Tangent bounds for a 2D quantum dot with 8 electrons (4 up, 4 down) at coupling 2

In the 2D continuum and in oscillator units, 8 electrons (4 up, 4 down) have H = Σ (pᵢ² + rᵢ²)/2 + Σ 2/rᵢⱼ, with 28 pairs. Bound the lowest energy E.

Final and intermediate bounds are rounded outwards (lower ones down, upper ones up), with their coefficients rounded in the safe direction. Gaps come from the printed bounds.

1. No repulsion. The shells hold 1, 2, 1 up and 1, 2, 1 down, with eight quanta in all, so E ≥ 8 + 8 = 16.

2. One tangent. 1/r is convex in r², so 1/r ≥ 3/(2d) − r²/(2d³) for any d > 0, which leaves a solvable oscillator. The sum of rᵢⱼ² is the particle number times the sum of squared distances from the centre of mass, so only the relative modes soften, to a frequency Ω. Here Ω² = 1 − 16/d³ and the constant is 84/d. Filling shells, the relative modes give at least 15Ω. At and near the optimized d:
d = 2.8: Ω = √(1 − 16/2.8³) ≥ 0.5207 and E ≥ 1 + 15·0.5207 + 84/2.8 ≥ 38.81
d = 3.5: Ω = √(1 − 16/3.5³) ≥ 0.7917 and E ≥ 1 + 15·0.7917 + 84/3.5 ≥ 36.87

3. A determinant. Fill the unit oscillator's orbitals, labelled by right and left circular quanta: (0,0) (1,0) (0,1) (2,0) for both spins. The pair distribution follows from the form factors ⟨a|e^(ik·r)|b⟩, quoted without e^(−x/2), where x = k²/2. Each mode contributes the Laguerre polynomial Lₙ(y) on the diagonal, and the squared modulus (m!/n!)y^(n−m)[Lₘ^(n−m)(y)]² between m < n quanta, with y = x/2. The squared form factors between different orbitals are x/2 for (0,0)(1,0), (0,0)(0,1); x²/8 for (0,0)(2,0); x²/4 for (1,0)(0,1); x − x²/2 + x³/16 for (1,0)(2,0); x³/16 for (0,1)(2,0).
The diagonal form factors sum to 8 − 4x + x²/4, whose square is 64 − 64x + 20x² − 2x³ + x⁴/16.
Exchange removes the sum of all squared moduli, 4 + 3x²/2 + x⁴/64 (each spin).
Halving the rest, Σ⟨e^(ik·rᵢⱼ)⟩ = (28 − 32x + 17x²/2 − x³ + x⁴/64)e^(−x). By Fourier transformation, xʲe^(−x) adds to ⟨rˢ⟩ the Gaussian's value times (−s/2)(1 − s/2)…(j − 1 − s/2).
In Σ⟨1/rᵢⱼ⟩ the powers of x count as 1, 1/2, 3/4, 15/8, … times √(π/2), which gives (28 − 16 + 51/8 − 15/8 + 105/1024)·√(π/2) ≤ 20.809.
No particle can lose a quantum, so the centre of mass is in its ground state, and the relative motion has the oscillator energy 8 + 7 = 15, half of it kinetic.

4. The upper bound. Stretching only the relative coordinates by t gives ⟨H⟩ ≤ 1 + 15/(2t²) + 15t²/2 + 41.618/t. At t = 1.5, E ≤ 48.96.

Result: 38.81 ≤ E ≤ 48.96. The gap is 30.8% of the trial energy's rise above step 1, 32.96. The trial state's pairs have an rms distance of 1.5·√(8·15/28) ≈ 3.11 and a mean 1/r of 0.495, where step 2's tangent at d = 2.8 credits them with 0.315.

The single tangent and the same determinant at other couplings, with gaps relative to the upper bound's rise above 16:
Coupling 0.4: 21.186 ≤ 1 + 15·√(1 − 3.2/2.25³) + 16.8/2.25 ≤ E ≤ 1 + (15/2)(1.13² + 1/1.13²) + 8.3236/1.13 ≤ 23.817, a gap of 33.7%
Coupling 1.2: 30.498 ≤ 1 + 15·√(1 − 9.6/2.56³) + 50.4/2.56 ≤ E ≤ 1 + (15/2)(1.34² + 1/1.34²) + 24.9708/1.34 ≤ 37.279, a gap of 31.9%
Coupling 3: 48.25 ≤ 1 + 15·√(1 − 24/3.1³) + 126/3.1 ≤ E ≤ 1 + (15/2)(1.7² + 1/1.7²) + 62.427/1.7 ≤ 62.00, a gap of 29.9%
Coupling 5: 65.04 ≤ 1 + 15·√(1 − 40/3.56³) + 210/3.56 ≤ E ≤ 1 + (15/2)(1.95² + 1/1.95²) + 104.045/1.95 ≤ 84.85, a gap of 28.8%
Coupling 10: 100.15 ≤ 1 + 15·√(1 − 80/4.4³) + 420/4.4 ≤ E ≤ 1 + (15/2)(2.4² + 1/2.4²) + 208.09/2.4 ≤ 132.21, a gap of 27.6%

Second case. 8 electrons (4 up, 4 down) have H = Σ (pᵢ² + rᵢ²)/2 + Σ 1/(4rᵢⱼ), with 28 pairs.

1. No repulsion. As in the last case.

2. One tangent. Here Ω² = 1 − 2/d³ and the constant is 10.5/d. Filling shells, the relative modes give at least 15Ω. At and near the optimized d:
d = 2: Ω = √(1 − 2/2³) ≥ 0.8660 and E ≥ 1 + 15·0.8660 + 10.5/2 = 19.24
d = 2.2: Ω = √(1 − 2/2.2³) ≥ 0.9012 and E ≥ 1 + 15·0.9012 + 10.5/2.2 ≥ 19.290
d = 2.7: Ω = √(1 − 2/2.7³) ≥ 0.9478 and E ≥ 1 + 15·0.9478 + 10.5/2.7 ≥ 19.105

3. A determinant. As in the last case.

4. The upper bound. Stretching only the relative coordinates by t gives ⟨H⟩ ≤ 1 + 15/(2t²) + 15t²/2 + 5.2023/t. At t = 1.08, E ≤ 20.995.

Result: 19.290 ≤ E ≤ 20.995. The gap is 34.1% of the trial energy's rise above step 1, 4.995. The trial state's pairs have an rms distance of 1.08·√(8·15/28) ≈ 2.24 and a mean 1/r of 0.688, where step 2's tangent at d = 2.2 credits them with 0.446.

The single tangent and the same determinant at other couplings, with gaps relative to the upper bound's rise above 16:
Coupling 0.05: 16.6724 ≤ 1 + 15·√(1 − 0.4/2.1³) + 2.1/2.1 ≤ E ≤ 1 + (15/2)(1.017² + 1/1.017²) + 1.04045/1.017 ≤ 17.0316, a gap of 34.8%
Coupling 0.15: 17.9956 ≤ 1 + 15·√(1 − 1.2/2.14³) + 6.3/2.14 ≤ E ≤ 1 + (15/2)(1.05² + 1/1.05²) + 3.12135/1.05 ≤ 19.0442, a gap of 34.4%
Coupling 0.375: 20.874 ≤ 1 + 15·√(1 − 3/2.24³) + 15.75/2.24 ≤ E ≤ 1 + (15/2)(1.12² + 1/1.12²) + 7.803375/1.12 ≤ 23.355, a gap of 33.7%
Coupling 0.625: 23.931 ≤ 1 + 15·√(1 − 5/2.34³) + 26.25/2.34 ≤ E ≤ 1 + (15/2)(1.2² + 1/1.2²) + 13.005625/1.2 ≤ 27.847, a gap of 33.1%
Coupling 1.25: 31.040 ≤ 1 + 15·√(1 − 10/2.6³) + 52.5/2.6 ≤ E ≤ 1 + (15/2)(1.35² + 1/1.35²) + 26.01125/1.35 ≤ 38.052, a gap of 31.8%